Lower bounds from spin-reflection positivity for a C₁₁H₁₁ non-Kekulé triradical with one octagon in the Hubbard model

The molecule is C₁₁H₁₁, with the SMILES [CH2]C1=CC=CC([CH2])=CC([CH2])=C1. Its 11 carbons, numbered in that order, have one π orbital each, and the 11 bonds are 1–2–…–7, 8–9–10, 2–11, 6–8 and 9–11. The Hamiltonian is H = −t Σ hᵢⱼ + U Σ nᵢ↑nᵢ↓, where hᵢⱼ = Σσ (c†ᵢσ cⱼσ + h.c.) hops along a bond. Here t = 1 and U = 2, so energies are in units of t.

E(M) is the lowest energy of this finite lattice model with 11 π electrons and Sᶻ = M, that is, with total spin at least M. We certify these energies and the spin gap.

Bounds are rounded outwards (lower ones down, upper ones up), unless marked ≈. Differences and percentages come from the printed numbers, and errors marked < are rounded up.

Atoms 1, 3, 5, 7, 8, 10 and 11 form one sublattice, against four in the other, and we start from half the difference, M = 3/2. Exchange particles and holes for the down spins, with a sign on one sublattice. A state becomes a 330×330 matrix W, indexed by the occupations a of seven up electrons and b of seven down holes. H acts as L(W) = TW + WT + D∘W, where T is the spinless hopping, ∘ multiplies entries, and D(a, b) = 14 − 2a·b. The cross term is minus a Gram matrix.

Replacing a Hermitian W by |W| can't raise that term and changes no other, so some lowest state has W₀ ⪰ 0 (Lieb). If W ≻ 0 and L(W) ⪰ eW, then E(3/2) tr(W₀W) = tr(W₀L(W)) ≥ e tr(W₀W). This matrix form of Barta's bound needs only 330×330 factorizations for 108,900 amplitudes. The Hückel levels are ±2.194, ±1.732, ±1.590, ±0.811 and 0 (three times). W = 1 has L(W) = 2T, so the lowest seven give e ≈ 2×(−6.327) = −12.654. The best determinant found gives −8.09880 and a converged Lanczos vector −8.56676. Errors below are measured from the latter, as shares of the correlation energy between the two, 0.46796.

The matrix exp(−βT) is a projected spin-density-wave state, and multiplying its entries by exp(−gD), a Gutzwiller factor, keeps it positive. With tr W² = 1 and δ = 10⁻⁷ added to the diagonal, the largest e and the Rayleigh quotient bracket E(3/2) (a dash is below −100):

β | g = 0 | g = 0.05 | g = 0.1 | g = 0.2 | g = 0.3
0.3 | [−10.2, −5.1] | [−10.3, −4.8] | [−10.5, −4.5] | [−10.8, −3.8] | [−11.0, −3.2]
0.5 | [−9.38, −6.7] | [−9.51, −6.5] | [−9.7, −6.2] | [−10.0, −5.6] | [−10.4, −4.9]
0.7 | [−22, −7.4] | [−9.7, −7.4] | [−9.22, −7.2] | [−9.52, −6.7] | [−9.9, −6.0]
1.5 | [–, −7.97] | [−43, −8.17] | [−17.4, −8.29] | [−9.03, −8.25] | [−9.23, −7.90]
3 | [–, −7.87] | [−58, −8.15] | [−28, −8.35] | [−17.9, −8.478] | [−14.7, −8.27]
10 | [–, −7.81] | [–, −8.09] | [−94, −8.29] | [−92, −8.44] | [–, −8.27]

The best lower bound here, at β = 1.5 and g = 0.2, errs by 99%, and the best upper bound, at β = 3 and g = 0.2, by 19%. The latter state's own lower bound is worse than that of W = 1. Lanczos vectors grown from W = 1 needn't be positive, so δ is tuned for their lower bounds.

steps | least eigenvalue of W | δ | E(3/2) ≥ | error | E(3/2) ≤ | error
4 | −0.04 | 0.1 | −10.06 | 319% | −6.869 | 363%
8 | −0.01 | 0.1 | −9.21 | 137% | −8.340 | 48%
12 | −0.006 | 0.1 | −10.08 | 323% | −8.555 | 2.5%
16 | −3×10⁻⁴ | 0.003 | −9.19 | 133% | −8.56646 | 0.064%
24 | 2×10⁻⁶ | 10⁻⁴ | −8.592 | 5.4% | −8.56676 | <0.003%

After 71 Lanczos steps, W's eigenvalues begin 0.934, 0.153, 0.147, 0.134 and 0.118. With δ = 10⁻⁷ it proves −8.56678 ≤ E(3/2) ≤ −8.56676, in 0.8 s. Other sectors go the same way.

M | size of W | free electrons | E(M) ≥ | E(M) ≤ | E(M) − E(M − 1)
1/2 | 462 | −12.654 | −8.5668 | −8.5667 | –
3/2 | 330 | −12.654 | −8.5668 | −8.5667 | [−0.0001, 0.0001]
5/2 | 165 | −11.032 | −7.4546 | −7.4545 | [1.1121, 1.1123]
7/2 | 55 | −7.852 | −5.2833 | −5.2832 | [2.1712, 2.1714]
9/2 | 11 | −4.388 | −2.8476 | −2.8475 | [2.4356, 2.4358]
11/2 | 1 | 0.000 | 0.0000 | 0.0000 | [2.8475, 2.8476]

So E(3/2) belongs to a quartet, no state lies more than 0.0001 below it, and the lowest state of higher spin is 1.1121 to 1.1123 above it, against 1.622 for free electrons.